Bounds on the lowest ²Σ⁺ and ⁴Σ⁺ levels of LiHeH₂⁴⁺ (line with spacings R, 3R/2 and R, R = 1.25 bohr)

Three electrons move in the continuum around fixed nuclei: H(1), Li, He and H(2) lie on a line in that order, with spacings R, 3R/2 and R, where R = 1.25. In atomic units Ĥ = h₁ + h₂ + h₃ + 1/r₁₂ + 1/r₁₃ + 1/r₂₃, with h = −∇²/2 − 1/r_H(1) − 3/r_Li − 2/r_He − 1/r_H(2). Energies omit the nuclear repulsion, 2/1.25 + 3/1.25 + 6/1.875 + 2/3.125 + 3/3.125 + 1/4.375 ≈ 9.029. The point group is C∞v, of whose rotations about the z axis only multiples of 45° are used to sort the states. In each of the sectors ²Σ⁺ (totally symmetric) and ⁴Σ⁺, the levels are E₀ ≤ E₁ ≤ …, with each multiplet counted once. Enclose E₀.

Bounds are rounded outwards (lower ones and ρ down, upper ones up). Percentage gaps come from the printed numbers.

The simplest bound unites the centres. With the hydrogen-like g_A = −∇²/2 − 7/r_A, h = (1/7)g_H(1) + (3/7)g_Li + (2/7)g_He + (1/7)g_H(2), so dropping the repulsion and filling each g's shells gives at least −55.125 for doublets (1s² 2s) and −36.75 for quartets (1s 2s 2p). The states of h below −1.14 are counted by the eigenvalues above 1 of its Birman–Schwinger kernel. Expanding that in 2024 Sturmians, with a bound on the rest, shows that eigenvalue number 29 is at most 0.976, so there are only 28: 10×σ + 5×π + 3×δ + φ. Gaussian orbitals |i⟩ approximate those, and 5×σ + 2×π more allow for correlation. Bounds on their residuals prove h ≥ Σ eᵢ|i⟩⟨i| − 1.14(1 − P), where P projects on all 37. These are the main ones used below, with their radius about the centre of charge, their mean inverse distance from each kind of centre (which shows where they sit) and their e:

orbital | √⟨r²⟩ | ⟨1/r_H(1)⟩ | ⟨1/r_Li⟩ | ⟨1/r_He⟩ | ⟨1/r_H(2)⟩ | e
1σ | 0.987 | 0.80 | 2.99 | 0.54 | 0.32 | −6.695
2σ | 1.31 | 0.34 | 0.59 | 2.03 | 0.78 | −4.698
3σ | 1.93 | 1.24 | 0.90 | 0.52 | 0.39 | −3.273
1π | 1.58 | 0.55 | 0.84 | 0.56 | 0.36 | −2.999
4σ | 2.0 | 0.54 | 0.82 | 0.67 | 0.76 | −2.879
5σ | 2.3 | 0.36 | 0.50 | 0.84 | 0.75 | −2.460
1δ | 2.4 | 0.38 | 0.49 | 0.44 | 0.33 | −1.871
6σ | 2.7 | 0.49 | 0.58 | 0.54 | 0.52 | −1.820
1φ | 3.4 | 0.29 | 0.33 | 0.32 | 0.27 | −1.255

Without repulsion a configuration has its bare energy, the sum of its e. Bazley's projection restores part of the repulsion: by Cauchy–Schwarz, 1/r₁₂ is at least the operator that is (Q r₁₂ Q)⁻¹ on a set Q of orbital pairs and 0 elsewhere. One use of it is to split Ĥ into pairs, as half the sum of hᵢ + hⱼ + 2/rᵢⱼ. Each term is then above −10.348 (³Σ⁺) as a triplet and −10.563 (¹Σ⁺) as a singlet. That gives (3/4)(−10.348 − 10.563) ≥ −15.684 for doublets, which have on average 3/2 pairs of each kind, and (3/2)(−10.348) ≥ −15.522 for quartets, whose three pairs are all triplets. With the three projected repulsions kept together, a state with an electron outside P is only known to lie above the other two electrons' bound plus that electron's −1.14. That is a ceiling on the bounds, at −11.824 − 1.14 = −12.964 for doublets and −10.860 − 1.14 = −12.000 for quartets. With all pairs in Q, the sectors with the lowest bounds are:

sector | lowest configuration | bare | configurations | E₀ ≥
²Σ⁺ | (1σ)² 2σ | −6.695 − 6.695 − 4.698 = −18.088 | 2197 | −15.451
²Π | (1σ)² 1π | −6.695 − 6.695 − 2.999 = −16.389 | 2852 | −13.580
²Δ | (1σ)² 1δ | −6.695 − 6.695 − 1.871 = −15.261 | 2054 | ceiling
²Φ | (1σ)² 1φ | −6.695 − 6.695 − 1.255 = −14.645 | 1356 | ceiling
⁴Σ⁺ | 1σ 2σ 3σ | −6.695 − 4.698 − 3.273 = −14.666 | 899 | −13.021
⁴Π | 1σ 2σ 1π | −6.695 − 4.698 − 2.999 = −14.392 | 1339 | −12.685
⁴Δ | 1σ 2σ 1δ | −6.695 − 4.698 − 1.871 = −13.264 | 937 | ceiling
⁴Σ⁻ | 1σ (1π)² | −6.695 − 2.999 − 2.999 = −12.693 | 609 | ceiling
⁴Φ | 1σ 2σ 1φ | −6.695 − 4.698 − 1.255 = −12.648 | 621 | ceiling

The next bare energies in ²Σ⁺ are (1σ)² 3σ at −16.663, (1σ)² 4σ at −16.269 and 1σ (2σ)² at −16.091. The next bare energies in ⁴Σ⁺ are 1σ 2σ 4σ at −14.272, 1σ 2σ 5σ at −13.853 and 1σ 2σ 6σ at −13.213. With Q limited to pairs of the lowest orbitals (55 s in all), the ceiling and the first two levels' bounds are:

orbitals | ²Σ⁺ ceiling | E₀ ≥ | E₁ ≥ | ⁴Σ⁺ ceiling | E₀ ≥ | E₁ ≥
2 | −13.162 | −15.703 | −15.296 | −12.033 | −14.167 | −13.773
3 | −13.152 | −15.682 | −14.892 | −12.022 | −13.762 | −13.343
5 | −13.147 | −15.677 | −14.887 | −12.022 | −13.762 | −13.343
7 | −13.106 | −15.618 | −14.044 | −12.013 | −13.090 | −12.744
12 | −13.099 | −15.602 | −14.020 | −12.008 | −13.073 | −12.723
18 | −13.084 | −15.587 | −14.010 | −12.008 | −13.062 | −12.712
28 | −13.082 | −15.583 | −14.000 | −12.007 | −13.058 | −12.705
32 | −13.061 | −15.554 | −13.973 | −12.003 | −13.040 | −12.688
37 | −12.964 | −15.451 | −13.930 | −12.000 | −13.021 | −12.666

For a normalized ψ of K symmetrized correlated Gaussians, λ = ⟨Ĥ⟩ is an upper bound and r = (Ĥ − λ)ψ is the residual. If λ < ρ ≤ E₁, then (Ĥ − E₀)(Ĥ − ρ) ≥ 0, which gives Temple's E₀ ≥ λ − ‖r‖²/(ρ − λ). Even with half its kinetic energy, h is certified to stay above −13. So with T the electrons' kinetic energy and any s > 0, Ĥ + c ≥ (T + s)/2 for c = 39 + s/2. Dividing the product by Ĥ + c discounts the residual's short wavelengths, and gives the weighted bound E₀ ≥ λ − μ(ρ + c)/(ρ − λ) for a certified μ ≥ 2⟨r|(T + s)⁻¹|r⟩. Both norms are rounded up far enough to cover the rounding of λ.

²Σ⁺ has ρ = −13.93, s = 10 and c = 44:

K | λ | ‖r‖² | μ | Temple's bound | weighted bound | seconds
4 | −15.112 | 30.5 | 0.257 | −41.0 | −21.651 | 0.3
8 | −15.215 | 22.8 | 0.108 | −33.0 | −17.743 | 0.6
16 | −15.265 | 15.1 | 0.0452 | −26.6 | −16.284 | 1.4
32 | −15.288 | 9.80 | 0.0180 | −22.51 | −15.687 | 4.1
64 | −15.295 | 5.54 | 0.00543 | −19.36 | −15.415 | 14
128 | −15.2978 | 2.94 | 0.00128 | −17.45 | −15.3260 | 42
256 | −15.29830 | 1.43 | 0.000281 | −16.35 | −15.30448 | 170

In the last row ρ − λ = 1.36830, so the weighted bound subtracts 0.000281·30.07/1.36830 ≤ 0.00618.

⁴Σ⁺ has ρ = −12.666, s = 10 and c = 44:

K | λ | ‖r‖² | μ | Temple's bound | weighted bound | seconds
4 | −12.699 | 23.3 | 0.256 | −718.8 | −255.775 | 0.3
8 | −12.843 | 21.6 | 0.162 | −134.9 | −41.522 | 0.6
16 | −12.928 | 15.1 | 0.0792 | −70.6 | −22.400 | 1.5
32 | −12.968 | 9.02 | 0.0341 | −42.9 | −16.507 | 3.6
64 | −12.985 | 6.23 | 0.0119 | −32.6 | −14.154 | 13
128 | −12.990 | 3.36 | 0.00317 | −23.4 | −13.297 | 45
256 | −12.9915 | 1.88 | 0.000657 | −18.77 | −13.0548 | 170

In the last row ρ − λ = 0.3255, so the weighted bound subtracts 0.000657·31.334/0.3255 ≤ 0.0633.

Here are the lower bounds together. In brackets is each one's gap to the best upper bound, relative to the ionization energy (the ion's ground energy, from a separate trial function, less this level's upper bound: −11.690 + 15.298 = 3.608 for ²Σ⁺) and the mean electron repulsion (1.577 for ⁴Σ⁺).

method | ²Σ⁺ | ⁴Σ⁺
united centres | −55.125 (1104%) | −36.75 (1507%)
bare | −18.088 (77%) | −14.666 (106%)
pairs | −15.684 (11%) | −15.522 (160%)
Bazley, 37 orbitals | −15.451 (4.2%) | −13.021 (1.9%)
Temple | −16.35 (29%) | −18.77 (366%)
weighted | −15.30448 (0.17%) | −13.0548 (4.0%)
E₀ ∈ | [−15.30448, −15.29830] | [−13.021, −12.9915]

⁴Σ⁺ − ²Σ⁺ is in [2.27730, 2.31298], and the first row whose bound on ⁴Σ⁺ proves that order is "bare". Adding at least 9.028 for the centres puts ²Σ⁺ above −6.277, at least 2.945 above separated ground-state Li⁺ + He⁺ + H⁺ + H⁺ (at most −(3 − 5/16)² − 2 ≤ −9.222, by a screened 1s² trial function). Adding at least 9.028 for the centres puts ⁴Σ⁺ above −3.993, at least 3.007 above separated ground-state Li²⁺ + He⁺ + H + H⁺ (−9/2 − 2 − 1/2 = −7). The lowest doublet is ²Σ⁺, as the same methods give ²Π ≥ −13.580 and at least −12.964 in every other sector. The lowest quartet is ⁴Σ⁺, as the same methods give ⁴Π ≥ −12.685 and at least −12.000 in every other sector. The last trial functions have these means, which are not bounds (Σ runs over the electrons or their pairs, and equivalent centres are averaged):

state | kinetic energy | r₁₂ | Σ1/rᵢⱼ | Σ1/r_H(1) | Σ1/r_Li | Σ1/r_He | Σ1/r_H(2)
²Σ⁺ | 9.453 | 1.73 | 2.585 | 1.962 | 5.891 | 3.097 | 1.505
⁴Σ⁺ | 8.241 | 2.31 | 1.577 | 2.439 | 4.327 | 2.959 | 1.473